Frustrating spins 5/2 on a square pyramid

All 5 sites have spin s = 5/2. H = Σ J Sᵢ·Sⱼ over 8 bonds:
J = 3 on 1–5, 2–5
J = 2 on 1–4, 2–3
J = x on 1–2, 3–4, 3–5, 4–5
As x rises from 0, bound the first point x* at which the ground state's total spin changes.

Bounds are rounded outwards (lower ones down, upper ones up), and the intercepts and slopes of the states' lines are rounded up. Percentages come from the printed bounds.

Write H = A + xB. For x ≤ 0, Lieb–Mattis applies to the sublattices {1,2} and {3,4,5}, of spins 2×5/2 = 5 and 3×5/2 = 15/2, so S = 5/2. Let E be the lowest energy with S = 5/2, and F that of the other 12 sectors. Certified diagonalization (<0.1 s) gives, at x = 0:
S | multiplets | energy ≥ | slope ⟨B⟩ ≤
1/2 | 45 | −66.777 | 7.857
3/2 | 84 | −70.090 | 14.933
5/2 | 111 | −73.302 | 23.316
7/2 | 120 | −68.282 | 23.068
9/2 | 115 | −61.827 | 22.619
11/2 | 100 | −53.887 | 21.964
The 7 sectors left out have energy ≥ −44.364.

Split B into solvable pieces, with S(…) summing spins:
  0.5 S(3,4,5)² ≥ 0.5×(1/2)×(3/2) = 0.375
  S₁·S₂ ≥ −(5/2)×(5/2 + 1) = −8.75
Subtract the squares' s(s+1) terms, 1.5×8.75 = 13.125. So B ≥ 0.375 − 8.75 − 13.125 = −21.5. By Weyl, F ≥ −70.09 − 21.5x while E's state at x = 0 gives E ≤ −73.301 + 23.316x, so x* ≥ 3.211/44.816 ≥ 0.0716.

E and F are concave, so they lie above their chords and below their states' lines ⟨A⟩ + x⟨B⟩. The spin holds while one of E's lines is under F's chords, and has changed once one of F's lines is under E's chords. A coarse scan first finds the spin changed at x = 1, so start there.
x = 1: E ≥ −58.15 with line −51.367 − 6.781x, and F ≥ −63.551 (S = 1/2) with line −57.75 − 5.799x.
  −73.301 + 23.316x minus F's chord is −3.211 at 0 and 13.566 at 1, so x* ≥ 1×3.211/16.777 ≥ 0.19.
  −57.75 − 5.799x minus E's chord is 15.552 at 0 and −5.399 at 1, so x* ≤ 1×15.552/20.951 ≤ 0.75.
x = 0.5: E ≥ −62.18 with line −72.368 + 20.377x, and F ≥ −63.567 (S = 1/2) with line −65.789 + 4.445x.
  −73.301 + 23.316x minus F's chord is −3.211 at 0 and 1.924 at 0.5, so x* ≥ 0.5×3.211/5.135 ≥ 0.31.
  −65.789 + 4.445x minus E's chord is 7.513 at 0 and −1.3865 at 0.5, so x* ≤ 0.5×7.513/8.8995 ≤ 0.43.
x = 0.4: E ≥ −64.275 with line −72.85 + 21.441x, and F ≥ −64.528 (S = 3/2) with line −69.512 + 12.463x.
  −72.85 + 21.441x minus F's chord is −2.76 at 0 and 0.2544 at 0.4, so x* ≥ 0.4×2.76/3.0144 ≥ 0.3662.
  −69.512 + 12.463x minus E's chord is 3.79 at 0 and −0.2518 at 0.4, so x* ≤ 0.4×3.79/4.0418 ≤ 0.3751.
x = 0.37: E ≥ −64.9215 with line −72.9439 + 21.6826x, and F ≥ −64.9061 (S = 3/2) with line −69.6241 + 12.7517x.
  [0, 0.37] is safe: at worst, at 0.37, −64.921 < −64.907.
  −72.9439 + 21.6826x minus F's chord is −0.015238 at 0.37 and 0.25714 at 0.4, so x* ≥ 0.37 + 0.03×0.015238/0.272378 ≥ 0.3716.
  −69.6241 + 12.7517x minus E's chord is 0.015529 at 0.37 and −0.24842 at 0.4, so x* ≤ 0.37 + 0.03×0.015529/0.263949 ≤ 0.3718.

So 0.3716 ≤ x* ≤ 0.3718. The width is 0.054% of the lower end, and Weyl's bound reached 19% of that end. To first order in x, S = 3/2 would cross at (−70.09 + 73.302)/(23.316 − 14.933) ≈ 0.383. Classical spins start to cant near 0.356. Further diagonalization finds a ground state with S = 3/2 at x = 0.373; S = 1/2 at x = 1, 2, 3, 4, 6, 10 and 20.